Three lower bounds compared for a Hulthén potential with exponential terms

A particle in three dimensions has H = −∇² + V with V = −16/(e^r − 1) + 16e^(−r) (ħ²/2m = 1). E₀ is its lowest energy. Bound E₀ by a solvable potential, by a factorization and by Temple's inequality.

Bounds are rounded outwards (lower ones down, upper ones up), and energy variances are rounded up. Gaps, percentages and ratios of misses come from the rounded numbers as printed.

The ground state has no node, so work among s states. On u = rψ, with u(0) = 0, H acts as −u″ + Vu. Put z = 1 − e^(−r) ∈ (0, 1), so that z′ = 1 − z and V = −16/z + 32 − 16z.

The Hulthén potential V₀ = −16/z has levels eₙ = −(16 + (n + 1)²)²/(2n + 2)² while (n + 1)² < 16, and a continuum from −16. Since
  V − V₀ − 16 = 16 − 16z = 16(1 − z) ≥ 0
min–max gives E₀ ≥ −289/4 + 16 = −225/4.

For real W(r), integrating ‖u′ + Wu‖² by parts gives H = A†A + U, with A = d/dr + W and U = V + W′ − W² (it is enough to treat u that vanish near r = 0). As A†A ≥ 0, E₀ ≥ inf U, and a number lies under U if the difference can be written with no negative term. With W = a/z + b, U = −(a² + a)/z² + (−2ab + a − 16)/z + 32 − b² − 16z, and inf U is largest near a = −0.947 and b = 7.97. For W = 8 − 11/(12z),
  W′ = 11/(12z²) − 11/(12z) and W² = 121/(144z²) − 44/(3z) + 64
  U = 11/(144z²) − 9/(4z) − 32 − 16z
  z²(U + 51) = 11/144 − 9z/4 + 19z² − 16z³ = (z − 1/16)²(943/56 − 16z) + (9/56)(z − 37/144)² ≥ 0
so E₀ ≥ −51.

Let E₁ be the bottom of the rest of the spectrum in this sector. The Hulthén potential V₀ = −17/z has levels eₙ = −(17 + (n + 1)²)²/(2n + 2)² while (n + 1)² < 17, and a continuum from −17. Since
  z(V − V₀ − 17) = 1 + 15z − 16z² = (1 − z)(1 + 16z) ≥ 0
min–max gives E₁ ≥ −441/16 + 17 = −169/16 > −12. If E₁ ≥ ρ, then (H − E₀)(H − ρ) ≥ 0, so a state of mean energy η < ρ and variance σ² gives Temple's bounds η − σ²/(ρ − η) ≤ E₀ ≤ η.

For u = (1 − z/2)φ with φ = z e^(−7r), (H + 43)u = (2 − 13z + 8z²)φ. Averaging over the normalized φ², ⟨zⁿ⁺¹⟩/⟨zⁿ⟩ = (n + 3)/(n + 17), so ⟨z⟩ = 3/17, ⟨z²⟩ = 2/51, ⟨z³⟩ = 10/969 and ⟨z⁴⟩ = 1/323. Then
  ‖u‖² = ⟨1 − z + z²/4⟩ = 1 − 3/17 + 1/102 = 5/6
  (u, (H + 43)u) = ⟨2 − 14z + 29z²/2 − 4z³⟩ = 2 − 42/17 + 29/51 − 40/969 = 55/969
  ‖(H + 43)u‖² = ⟨4 − 52z + 201z² − 208z³ + 64z⁴⟩ = 4 − 156/17 + 134/17 − 2080/969 + 64/323 = 734/969
so η = −43 + (55/969)/(5/6) = −13867/323 and σ² = (734/969)/(5/6) − (22/323)² < 0.905. Thus E₀ ≥ −13867/323 − 0.905/(−12 + 13867/323) > −42.9612.

So −42.9612 ≤ E₀ ≤ −42.9318, a gap of 0.068% of the binding energy. Numerically (uncertified) E₀ ≈ −42.94571. On the same scale the lower bounds −56.2500, −51.0000 and −42.9612 miss it by 31%, 19% and 0.036%, and the upper by 0.032%. Here Temple's inequality comes 8.05429/0.01549 ≈ 520 times closer than the factorization.